A random-field ferromagnet on the three-leg ladder, repeating every 24 sites

The infinite three-leg ladder consists of the integer points (x, y) with y = 0, 2 (type A) or 1 (type B), with metric R² = x² + y². Spins σ = ±1 have H = −Σ J σσ′ − Σ η σ, with bonds on the pairs at R² = 1. The couplings have period (8,0). A cell's sites are a (0,0), b (1,0), c (2,0), d (3,0), e (4,0), f (5,0), g (6,0), h (7,0), i (0,1), j (1,1), k (2,1), l (3,1), m (4,1), n (5,1), o (6,1), p (7,1), q (0,2), r (1,2), s (2,2), t (3,2), u (4,2), v (5,2), w (6,2), x (7,2). Two letters name a bond, which may cross into the next cell. Unless listed, J = 1 and η = 0.

Sample 1: η = −1 on a, x; η = 1 on m, q; η = −2 on p; η = 2 on g, t, v; η = −3 on b, d; η = 3 on n, w; η = −4 on l, o.
Sample 2: η = −1 on w; η = 1 on a, b, d, n, q, r; η = −2 on h, m, o; η = 2 on l, v; η = −3 on c, f, s; η = −4 on p; η = 4 on k.
Sample 3: η = 1 on a, s; η = −2 on d, l, u, w; η = 2 on i, v; η = −3 on e, f, g, h, n, t; η = 3 on p, r; η = 4 on j, m, o.
Sample 4: η = −1 on k, m, o, r, s, v; η = 1 on b, p; η = −2 on a, q; η = 2 on c, j, l, x; η = −3 on f, g, t; η = 3 on h, i, n, u, w.

Bound each sample's ground-state energy per cell, E₀, over all configurations of the infinite lattice.

Per cell, E = −S + 2W, where S is the sum of the strengths |J| and |η|, and W is that sum over the broken (positive) terms. A path of bonds between opposite fields, written [a…b], must break a bond or an end's field. If such paths are weighted so that those through each term add to at most its strength, their total weight is at most W. Those tried here repeat no letter and have at most 6 terms.

Sample 1 has S = 72. Its shortest candidates have 3 terms ([go], [lm], [lt], [no], [ow], [qx], [wx]), and the best weights give W ≥ 6. Breaking go, lm, lt, no, ow, x in every cell (a single letter is a field) would pay for these, but gives [ahg] no break. Allowing up to 4, 5 terms (24, 60 candidates) gives 9, 10.
The certificate puts weight 1 on [go], [lt], [lm], [no], [ow], [wx], [ghp], [pxq], [demn], [lkst]. So E₀ ≥ −72 + 2·10 = −52.
Setting σ = +1 only on e, f, g, m, n, t, u, v, w breaks de, gh, go, lm, lt, no, ow, st, wx, q, so W = 10 and E₀ = −52. The shortest paths proved 60% of W.

Sample 2 has S = 74. Its shortest candidates have 3 terms ([ah], [bc], [cd], [ck], [fn], [ks], [lm], [mn], [no], [rs], [vw]), and the best weights give W ≥ 9. Breaking ah, bc, cd, ck, ks, lm, rs, vw, n in every cell would pay for these, but gives [aip] no break. Allowing up to 4, 5 terms (35, 90 candidates) gives 13, 14.
The certificate puts weight 1 on [ah], [bc], [ck], [fn], [ks], [lm], [rs], [vw], [def], [lts], [mnv], [pxq], [cdlk], [kjip]. So E₀ ≥ −74 + 2·14 = −46.
Setting σ = +1 only on k breaks ck, jk, kl, ks, a, b, d, l, n, q, r, v, so W = 14 and E₀ = −46. The shortest paths proved 64% of W. A ground state can break terms with spare strength only at zero density, and here these are ab, ai, bj, em, fg, gh, go, hp, iq, jr, mu, no, op, ow, qr, tu, uv, wx, f, h, o, p.

Sample 3 has S = 90. Its shortest candidates have 3 terms ([ah], [em], [go], [hp], [lm], [mn], [mu], [no], [nv], [ow], [st], [uv], [vw]), and the best weights give W ≥ 12. Breaking ah, em, go, hp, lm, mn, mu, no, ow, st, v in every cell would pay for these, but gives [jkl] no break. Allowing up to 4, 5 terms (38, 112 candidates) gives 14, 15.
The certificate puts weight 1 on [ah], [em], [go], [hp], [lm], [mu], [mn], [nv], [no], [ow], [st], [uv], [jkl], [pxw], [dcbj]. So E₀ ≥ −90 + 2·15 = −60.
Setting σ = −1 only on d, e, f, g, h, l, m, n, t, u, v, w breaks ah, cd, go, hp, kl, no, ow, st, wx, m, v, so W = 15 and E₀ = −60. The shortest paths proved 80% of W.

Sample 4 has S = 84. Its shortest candidates have 3 terms ([ab], [ah], [ai], [ck], [fn], [gh], [iq], [jk], [jr], [kl], [lm], [lt], [mn], [mu], [no], [nv], [op], [ow], [qx], [tu], [uv], [vw]), and the best weights give W ≥ 13. Breaking fn, gh, iq, jr, lt, qx, tu, a, k, m, o, v in every cell would pay for these, but gives [cks] no break. Allowing up to 4, 5 terms (57, 175 candidates) gives 15, 16.
The certificate puts weight 1 on [ab], [ai], [ck], [fn], [gh], [iq], [jr], [lt], [mu], [nv], [op], [qx], [tu], [gon], [jks], [feml]. So E₀ ≥ −84 + 2·16 = −52.
Setting σ = −1 only on f, g, q, r, s, t breaks ef, fn, gh, go, iq, jr, ks, lt, qx, tu, a, k, m, o, v, so W = 16 and E₀ = −52. The shortest paths proved 81% of W.

All this took 0.2 s, with the cell's paths already listed.